NH⁷⁺ at a bond length of 0.2: bounding the mean inverse distance from the nucleus of charge 1 from both sides by a moment bootstrap

An electron moves around two fixed nuclei on the z axis: A, of charge 7, at z = −0.1, and B, of charge 1, at z = 0.1. Its distances are a from A and b from B. E is the ground-state energy. In atomic units, without the constant Coulomb energy between A and B,
  H = −∇²/2 + V, with V = −7/a − 1/b.
Take it as known from a trial state that E ≤ −28.9034. The trial state's other means are not bounds, however. The task is to bound the mean inverse distance from the nucleus of charge 1 in the exact state, without a basis set.

The configurations are |a − b| ≤ 0.2 ≤ a + b. Let c = (a² + b² − 0.04)/(2ab), the cosine of the angle between the directions to A and B. The lowest state is unique and has no nodes, so it is a function of a and b. With Δ = ∇²,
  |∇a|² = 1, |∇b|² = 1, ∇a·∇b = c, Δa = 2/a, Δb = 2/b.
The quantity to bound is the mean of O = 1/b. In the trial state, which comes from a large variational calculation, this mean is about 4.54 (computed).

Let ψ be the lowest state, ⟨X⟩ the mean of X with weight |ψ|², and g = ∇ ln ψ. For any function f, ⟨f(H − E)⟩ = 0, which after integrating by parts reads
  ⟨f|g|²/2 + f(V − E) − Δf/4⟩ = 0.
For any vector field Y, integrating by parts gives
  ⟨Y·g + div Y/2⟩ = 0,
where div(h∇v) = ∇h·∇v + hΔv. Here Y and ∇f must stay bounded near the charges, have no jumps, and grow at most like a power, so that no boundary term is left. The bootstrap keeps a few of these identities, forgets that they come from a wave function, and allows any probability distribution of the configuration and of g that satisfies them. The bound is the most extreme mean of any allowed distribution. An identity that this distribution already satisfies can't improve it alone. One that it violates may not either, if other distributions tie with it. To prove a bound, add the identities with multipliers, so that f and Y become sums. Completing the square in g gives
  ⟨f(V − E) − Δf/4 + div Y/2 − |Y|²/(2f)⟩ ≤ 0, provided that f ≥ 0.
As f ≥ 0, this stays true with E raised to −28.9034. Call the function in these brackets U. Then if O + U ≥ C everywhere, ⟨O⟩ ≥ C, and if O − U ≤ C everywhere, ⟨O⟩ ≤ C. “Proved” means that this was verified rigorously for all configurations by Bernstein subdivision. Proved bounds are rounded outwards. Limits are for ε → 0⁺, and a vanishing probability can still add to a mean that is large there. The distributions are rounded, so they meet even the kept identities only to within about 3% of their terms.

Each round scans a list of 27 simple identities (26 for the upper bound) for single additions, taking each f with its matching Y. It also looks for groups, by adding all the identities up to some degree and, if they gain, dropping the least useful in turn. It sets aside additions that gain too little, are numerically doubtful, or would bring more than 6 new identities or 14 in all. Of the rest it keeps the one with the largest estimate of ln(old gap/new gap)/(n + 1), even if another has a better bound. Here n is the number of identities added, and the gap is to the trial state's mean of O. Any other additions shown are picked afterwards, and only if their bounds are worse and don't nearly tie. The tests on the distributions also come afterwards, and play no part in the choice.

First the lower bound. Start with (1), (2) and (3):
  (1) f = 1: ⟨|g|²⟩/2 − 7⟨1/a⟩ − ⟨1/b⟩ − E = 0.
  (2) Y = ∇a: ⟨∇a·g⟩ + ⟨1/a⟩ = 0.
  (3) Y = ∇b: ⟨∇b·g⟩ + ⟨1/b⟩ = 0.
With f = 1 and Y = 7∇a, ⟨O⟩ ≥ 4.403 is proved.
The allowed distribution with the smallest ⟨O⟩ is about this one (computed), which no wave function has:
  probability 0.61 at a = 0.2, b = 0.4 (on the axis, on the side of A), with g = −7∇a
  probability 0.2 at a = 0.4, b = 0.2 (on the axis, on the side of B), with g = −7∇a
  probability 0.19 at a = 0.1, b = 0.1 (between A and B, in the midplane), with g = −7∇a
  probability 1.6ε at a = ε, b = 0.2 + ε (at A), with g = −7∇a

Round 1. Some of the candidate identities, tested on this distribution with E = −28.9034:
  (4) f = b: ⟨b|g|²⟩/2 − ⟨1/b⟩/2 − 1 − 7⟨b/a⟩ − E⟨b⟩ = 0.
    Here the left side is 7.4 − 2.2 − 1.0 − 12.8 + 8.8 ≈ 0.2.
  (5) Y = b∇a: ⟨b∇a·g⟩ + ⟨b/a⟩ + ⟨c⟩/2 = 0.
    Here the left side is −2.12 + 1.83 + 0.31 ≈ 0.02.
  (6) Y = b∇b: ⟨b∇b·g⟩ + 3/2 = 0.
    Here the left side is −1.86 + 1.50 ≈ −0.36.
  (7) f = a: ⟨a|g|²⟩/2 − ⟨1/a⟩/2 − 7 − ⟨a/b⟩ − E⟨a⟩ = 0.
    Here the left side is 5.41 − 3.53 − 7.00 − 0.90 + 6.39 ≈ 0.37.
  (8) Y = a∇a: ⟨a∇a·g⟩ + 3/2 = 0.
    Here the left side is −1.55 + 1.50 ≈ −0.05.
  (9) Y = a∇b: ⟨a∇b·g⟩ + ⟨a/b⟩ + ⟨c⟩/2 = 0.
    Here the left side is −1.28 + 0.90 + 0.31 ≈ −0.07.
  (10) f = ab: ⟨ab|g|²⟩/2 − ⟨a/b⟩/2 − ⟨b/a⟩/2 − ⟨a⟩ − 7⟨b⟩ − ⟨c⟩/2 − E⟨ab⟩ = 0.
    Here the left side is 1.63 − 0.45 − 0.92 − 0.22 − 2.12 − 0.31 + 1.93 ≈ −0.46.
  (11) Y = ab∇a: ⟨ab∇a·g⟩ + 3⟨b⟩/2 + ⟨ac⟩/2 = 0.
    Here the left side is −0.467 + 0.455 + 0.092 ≈ 0.080.
  (12) Y = ab∇b: ⟨ab∇b·g⟩ + 3⟨a⟩/2 + ⟨bc⟩/2 = 0.
    Here the left side is −0.440 + 0.332 + 0.133 ≈ 0.025.
  (13) f = a²: ⟨a²|g|²⟩/2 − 3/2 − ⟨a²/b⟩ − 7⟨a⟩ − E⟨a²⟩ = 0.
    Here the left side is 1.43 − 1.50 − 0.24 − 1.55 + 1.69 ≈ −0.17.
  (14) Y = a²∇a: ⟨a²∇a·g⟩ + 2⟨a⟩ = 0.
    Here the left side is −0.408 + 0.442 ≈ 0.034.
  (15) Y = a²∇b: ⟨a²∇b·g⟩ + ⟨a²/b⟩ + ⟨ac⟩ = 0.
    Here the left side is −0.382 + 0.240 + 0.183 ≈ 0.041.
Adding identities to those kept so far would give (computed):
  (7), (8) and (9): no gain (meaning under about 1% of what is left to gain)
  (4), (5) and (6): ⟨O⟩ ≥ 4.435
  (10), (11) and (12): no gain
  (13), (14) and (15): no gain
  (4), (5), (6), (7) and (8): ⟨O⟩ ≥ 4.508
Keep (4), (5), (6), (7) and (8). Leaving one of them out would give, for example (computed):
  (4), (5), (6) and (7) alone: ⟨O⟩ ≥ 4.496
  (4), (5), (6) and (8) alone: ⟨O⟩ ≥ 4.498
With f = 1.03837 − 0.122a + 0.9717b and Y = (7.116 − a + 7.26b)∇a + (0.5505 + 0.2b)∇b, ⟨O⟩ ≥ 4.507 is proved.
The allowed distribution with the smallest ⟨O⟩ is about this one (computed), which no wave function has:
  probability 0.556 at a = 0.201, b = 0.187 (on the side of B), with g = −6.92∇a − 0.49∇b
  probability 0.26 at a = 0.167, b = 0.367 (on the axis, on the side of A), with g = −6.99∇a − 0.45∇b
  probability 0.076 at a = 0.2, b = 0.4 (on the axis, on the side of A), with g = −7∇a − 0.45∇b
  probability 0.067 at a = 0.17, b = 0.18 (on the side of A), with g = −6.92∇a − 0.49∇b
  probability 0.041 at a = 0.045, b = 0.155 (between A and B, on the side of A), with g = −6.93∇a − 0.49∇b
  probability 1.2ε at a = ε, b = 0.2 + ε (at A), with g = −6.95∇a − 0.48∇b
  probability 0.023ε at a = 1/ε, b = 1/ε + 0.2 (far away, on the axis, on the side of A), with g = −7.37∇a − 0.24∇b

Round 2. Some of the candidate identities, tested on this distribution with E = −28.9034:
  (9) as above.
    Here the left side is −1.05 + 0.83 + 0.29 ≈ 0.07.
  (16) f = b²: ⟨b²|g|²⟩/2 − 3/2 − 7⟨b²/a⟩ − ⟨b⟩ − E⟨b²⟩ = 0.
    Here the left side tends to +∞.
  (17) Y = b²∇b: ⟨b²∇b·g⟩ + 2⟨b⟩ = 0.
    Here the left side tends to −∞.
  (18) Y = b²∇a: ⟨b²∇a·g⟩ + ⟨b²/a⟩ + ⟨bc⟩ = 0.
    Here the left side tends to −∞.
  (10) as above.
    Here the left side tends to +∞.
  (11) as above.
    Here the left side tends to −∞.
  (12) as above.
    Here the left side tends to −∞.
Adding identities to those kept so far would give (computed):
  (9): ⟨O⟩ ≥ 4.509
  (10), (11) and (12): ⟨O⟩ ≥ 4.509
  (16), (17) and (18): ⟨O⟩ ≥ 4.526
Keep (16), (17) and (18). Leaving one of them out would give, for example (computed):
  (16) and (17) alone: ⟨O⟩ ≥ 4.520
  (16) and (18) alone: ⟨O⟩ ≥ 4.523
With f = 1.06248 − 0.118a + 0.9113b + 0.22b² and Y = (7.296 − a + 6.7b + 2b²)∇a + (0.508 + 0.61b − 0.4b²)∇b, ⟨O⟩ ≥ 4.5249 is proved.
One more round was tried, but did not end in a better proved bound.

Now the upper bound. Start with (1), (2) and (3).
With f = 0.4 and Y = 2.8∇a + 1.4∇b, ⟨O⟩ ≤ 10.5 is proved.
The allowed distribution with the largest ⟨O⟩ is about this one (computed), which no wave function has:
  probability 1 at a = 0.2, b = 0.4 (on the axis, on the side of A), with g = −7∇a − 3.5∇b
  probability 8ε at a = 0.2 + ε, b = ε (at B), with g = −7∇a − 3.5∇b
  probability 5.5ε at a = ε, b = 0.2 + ε (at A), with g = −7∇a − 3.5∇b

Round 1. Some of the candidate identities, tested on this distribution with E = −28.9034:
  (7) as above.
    Here the left side is 11.0 − 5.3 − 7.0 − 2.1 + 5.8 ≈ 2.4.
  (8) as above.
    Here the left side is −2.10 + 1.50 ≈ −0.60.
  (9) as above.
    Here the left side is −2.10 + 2.10 + 0.50 ≈ 0.50.
  (4) as above.
    Here the left side is 22.1 − 5.3 − 1.0 − 21.7 + 11.6 ≈ 5.7.
  (5) as above.
    Here the left side is −4.20 + 3.10 + 0.50 ≈ −0.60.
  (6) as above.
    Here the left side is −4.20 + 1.50 ≈ −2.70.
Adding identities to those kept so far would give (computed):
  (7), (8) and (9): ⟨O⟩ ≤ 6.9
  (4), (5), (6) and (8): ⟨O⟩ ≤ 5.6
Keep (4), (5), (6) and (8). Leaving one of them out would give, for example (computed):
  (4), (5) and (6) alone: ⟨O⟩ ≤ 7.2
  (4), (5) and (8) alone: ⟨O⟩ ≤ 9.4
With f = 0.458 and Y = (2.2 − 1.5a + 5.1b)∇a + (1.6 − 3.6b)∇b, ⟨O⟩ ≤ 5.62 is proved.

Round 2. Adding identities to those kept so far would give (computed):
  (9): ⟨O⟩ ≤ 5.56
  (7) and (9): ⟨O⟩ ≤ 5.56
  (16), (17) and (18): ⟨O⟩ ≤ 5.15
Keep (16), (17) and (18). Leaving one of them out would give, for example (computed):
  (16) and (17) alone: ⟨O⟩ ≤ 5.21
  (16) and (18) alone: ⟨O⟩ ≤ 5.35
With f = 0.563 − 0.97b + 0.6b² and Y = (2.6 − 1.4a + 2b − 5b²)∇a + (1.28 − 5.5b + 6b²)∇b, ⟨O⟩ ≤ 5.18 is proved.
The allowed distribution with the largest ⟨O⟩ is about this one (computed), which no wave function has:
  probability 0.49 at a = 0.187, b = 0.269 (on the side of A), with g = −7.28∇a − 0.68∇b
  probability 0.2 at a = 0.23, b = 0.43 (on the axis, on the side of A), with g = −8.62∇a − 0.095∇b
  probability 0.2 at a = 0.29, b = 0.09 (on the axis, on the side of B), with g = −4.86∇a − 1.73∇b
  probability 0.11 at a = 0.035, b = 0.165 (between A and B, on the side of A), with g = −6.55∇a − 1.3∇b

Round 3. Some of the candidate identities, tested on this distribution with E = −28.9034:
  (9) as above.
    Here the left side is −1.27 + 1.12 + 0.31 ≈ 0.16.
  (11) as above.
    Here the left side is −0.401 + 0.381 + 0.081 ≈ 0.061.
  (7) as above.
    Here the left side is 5.81 − 3.66 − 7.00 − 1.12 + 5.77 ≈ −0.20.
Adding identities to those kept so far would give (computed):
  (9): ⟨O⟩ ≤ 4.97
  (11): ⟨O⟩ ≤ 4.89
  (7) and (9): ⟨O⟩ ≤ 4.96
Keep (11). With f = 0.6342 − 1.157b + 0.7b² and Y = (3.03 − 2a + 2b + 5ab − 10b²)∇a + (1.19 − 5.7b + 7b²)∇b, ⟨O⟩ ≤ 4.9 is proved.
The allowed distribution with the largest ⟨O⟩ is about this one (computed), which no wave function has:
  probability 0.536 at a = 0.168, b = 0.231 (on the side of A), with g = −6.97∇a − 0.61∇b
  probability 0.25 at a = 0.183, b = 0.383 (on the axis, on the side of A), with g = −7.88∇a − 0.11∇b
  probability 0.086 at a = 0.264, b = 0.064 (on the axis, on the side of B), with g = −4.75∇a − 1.52∇b
  probability 0.079 at a = 0.033, b = 0.167 (between A and B, on the side of A), with g = −6.62∇a − 0.94∇b
  probability 0.049 at a = 0.74, b = 0.54 (on the axis, on the side of B), with g = −8.02∇a − 0.72∇b

Round 4. Some of the candidate identities, tested on this distribution with E = −28.9034:
  (9) as above.
    Here the left side is −1.20 + 0.95 + 0.30 ≈ 0.05.
  (14) as above.
    Here the left side is −0.450 + 0.395 ≈ −0.055.
  (10) as above.
    Here the left side is 1.90 − 0.47 − 0.86 − 0.20 − 1.85 − 0.30 + 1.73 ≈ −0.05.
  (12) as above.
    Here the left side is −0.408 + 0.296 + 0.090 ≈ −0.022.
  (7) as above.
    Here the left side is 5.74 − 3.67 − 7.00 − 0.95 + 5.70 ≈ −0.18.
Adding identities to those kept so far would give (computed):
  (9): ⟨O⟩ ≤ 4.88
  (9) and (14): ⟨O⟩ ≤ 4.73
  (10) and (12): ⟨O⟩ ≤ 4.86
  (14): ⟨O⟩ ≤ 4.84
  (7) and (9): ⟨O⟩ ≤ 4.87
Keep (9) and (14). With f = 0.76569 − 1.115b + 0.5b² and Y = (4.46 − 2.1a − 0.6b − 4a² + 8.4ab − 10b²)∇a + (0.903 + 2.1a − 5.4b + 7b²)∇b, ⟨O⟩ ≤ 4.737 is proved.

Together, 4.5249 ≤ ⟨O⟩ ≤ 4.737.